Magnetization curves of an Ising model on the honeycomb lattice, with J₁, J₃ and J₄

The infinite honeycomb lattice consists of the integer points (x, y) with x − y not divisible by 3, with metric R² = x² + xy + y². Each site has a spin σ = ±1, and H = Σ J σᵢσⱼ, counting each pair once, with couplings labelled by symmetry class.

class | R² | example | pairs per site
1 | 1 | (1,0) to (0,1) | 3/2
3 | 4 | (−1,0) to (1,0) | 3/2
4 | 7 | (−2,0) to (0,1) | 3

Bound the least energy per site E₀ at each magnetization M from 0 to 1, for (J₁, J₃, J₄) = (8, −1, 1), (5, 1, −1) and (−10, 3, 1).

With spatial averages M = ⟨σ⟩ and C = ⟨σᵢσⱼ⟩, the energy per site is E = (3/2)J₁C₁ + (3/2)J₃C₃ + 3J₄C₄. An inequality that holds in every state of a small cluster can be averaged over all the cluster's symmetry images. That makes it a linear constraint on these moments in any configuration, periodic or not. Below, a, b, c, … are the values on a cluster's sites, in order, and brackets give the classes of their pairs. Coexisting domains of two structures attain the chord between their points (M, E). Kanamori's method proves a chord to be E₀ by writing E minus the chord as a sum of nonnegative terms.

For (8, −1, 1), E = 12C₁ − (3/2)C₃ + 3C₄. A search of periodic cells suggests these structures, with moments (M, C₁, C₃, C₄):
I: σ = −1 only where x − y ≡ 2 mod 3 (2-site cell); (0, −1, −1, −1); E = −27/2
II: σ = −1 only at (0,1), (2,1), with periods (2,2), (−2,4) (8-site 2×2 cell); (1/2, 0, 1, 0); E = −3/2
III: σ = +1 everywhere; (1, 1, 1, 1); E = 27/2

On the pair a (−2,0), b (0,1) [in class 4], L₁ = ⟨(1−a)(1−b)⟩ = 1 − 2M + C₄ ≥ 0.
On (1,0), (0,1) [in class 1], L₂ = ⟨(1−a)(1−b)⟩ = 1 − 2M + C₁ ≥ 0.
On the 5-site cluster a (1,0), b (2,0), c (−1,1), d (0,1), e (0,2), add these lines, whose means follow the arrows:
  −(a + b + c + d) → −4M
  2ab + ad + cd + de → 5C₁
  −2be → −2C₃
  bc → C₄
  ac − ae → 0, in a further class 2, with R² = 3
Over 2⁵ states the least sum is −4, so L₃ = 4 − 4M + 5C₁ − 2C₃ + C₄ ≥ 0.
Chord I–II is exact, as E − (24M − 27/2) = (9/4)L₁ + (33/4)L₂ + (3/4)L₃ ≥ 0.
Chord II–III is exact, as E − (30M − 33/2) = 3L₁ + 12L₂ + (3/2)(1 − C₃) ≥ 0.

So in a field, with energy E − hM, M = 0 for 0 < h < 24, M = 1/2 for 24 < h < 30 and M = 1 for h > 30. A linear program at fixed M also bounds E₀, starting from the range that the one-site moment leaves each term alone (Fréchet's inequalities). The table gives its bound at the M of I and II as larger clusters are admitted, and the worst gap there, relative to the 27/2 by which I beats a random arrangement with the same M, which has E = 0.

M | 0 | 1/2 | gap
each term alone (Fréchet) | −33/2 | −3/2 | 22%
plus L on ≤ 5 sites | −27/2 | −3/2 | 0

For (5, 1, −1), E = (15/2)C₁ + (3/2)C₃ − 3C₄. The candidates are:
I: M = 0, E = −6
IV: σ = −1 only where x − y ≡ 1, 5 mod 9 (6-site cell); (1/3, −1/3, 1/9, 5/9); E = −4
III: M = 1, E = 6

On the sites of L₃, add:
  −(a + b + d + e) → −4M
  2ab + ad + cd + de → 5C₁
  be → C₃
  −2bc → −2C₄
  ae − ac → 0, in class 2
Over 2⁵ states the least sum is −4, so L₄ = 4 − 4M + 5C₁ + C₃ − 2C₄ ≥ 0.
Chord I–IV is exact, as E − (6M − 6) = (3/2)L₄ ≥ 0.
On a (1,0), b (2,0), c (3,1), d (0,2) [ab in class 1; ad, bc in 2; bd in 3; ac, cd in 4], ⟨(a+b−c+d−1)²⟩ = 5 − 4M + 2C₁ + 2C₃ − 4C₄ ≥ 1, as the sum is odd, so L₅ = 2 − 2M + C₁ + C₃ − 2C₄ ≥ 0.
Chord IV–III is exact, as E − (15M − 9) = 6L₂ + (3/2)L₅ ≥ 0.
So M = 0 for 0 < h < 6, M = 1/3 for 6 < h < 15 and M = 1 for h > 15. At M = 0 the linear program's bound, with Fréchet's inequalities always kept, drops from −6 to −9 without L₄. No other single L matters there.

For (−10, 3, 1), E = −15C₁ + (9/2)C₃ + 3C₄. The candidates are:
V: σ = −1 only where x − y ≡ 1, 2, 4, 5 mod 12 (8-site cell); (0, 2/3, 0, 0); E = −10
VI: σ = −1 only where x − y ≡ 1, 2 mod 9 (6-site cell); (1/3, 5/9, −1/3, 1/9); E = −19/2
III: M = 1, E = −15/2

On a (1,−1), b (−1,0), c (1,0), d (2,0), e (−1,1), f (−2,2), g (0,2), k (1,2), add:
  −(be + ef) − 2gk − 5cd − 6ac → −15C₁
  2(ck + dg) + ae + bc → 6C₃
  2ag + cf → 3C₄
  5ad + bf − (ab + ce) − 2(cg + dk) → 0, in class 2
  fk − ak → 0, in a further class 5, with R² = 9
Over 2⁸ states the least sum is −10, so L₆ = 10 − 15C₁ + 6C₃ + 3C₄ ≥ 0.
On a (2,−2), b (0,−1), c (1,−1), d (−1,0), e (1,0), f (2,0), g (−1,1), k (0,1), l (2,1), m (−2,2), o (0,2), p (1,2), add:
  c + g − (a + b + d + l + m + p) → −4M
  −lp − 2(ac + ce + ef + ek + fl + gk + gm + ko + op) − 3bd − 4(bc + dg) → −30C₁
  3cg + bk + de + ep + fo + kl → 8C₃
  ad + ak + bf + bm + do + em → 6C₄
  ab + dm − (ck + eg) → 0, in class 2
  al + mp − (ag + cm) → 0, in class 5
Over 2¹² states the least sum is −20, so L₇ = 10 − 2M − 15C₁ + 4C₃ + 3C₄ ≥ 0.
Chord V–VI is exact, as E − ((3/2)M − 10) = (1/4)L₆ + (3/4)L₇ ≥ 0.
On (−1,0), (1,0) [in class 3], L₈ = ⟨(1−a)(1−b)⟩ = 1 − 2M + C₃ ≥ 0.
Chord VI–III is exact, as E − (3M − 21/2) = L₇ + (1/2)L₈ ≥ 0.
So M = 0 for 0 < h < 3/2, M = 1/3 for 3/2 < h < 3 and M = 1 for h > 3. At M = 0 the linear program's bound drops from −10 to −21/2 without L₆ and −23/2 without L₇. No other single L matters there.

The searches whose results were kept took 1 s.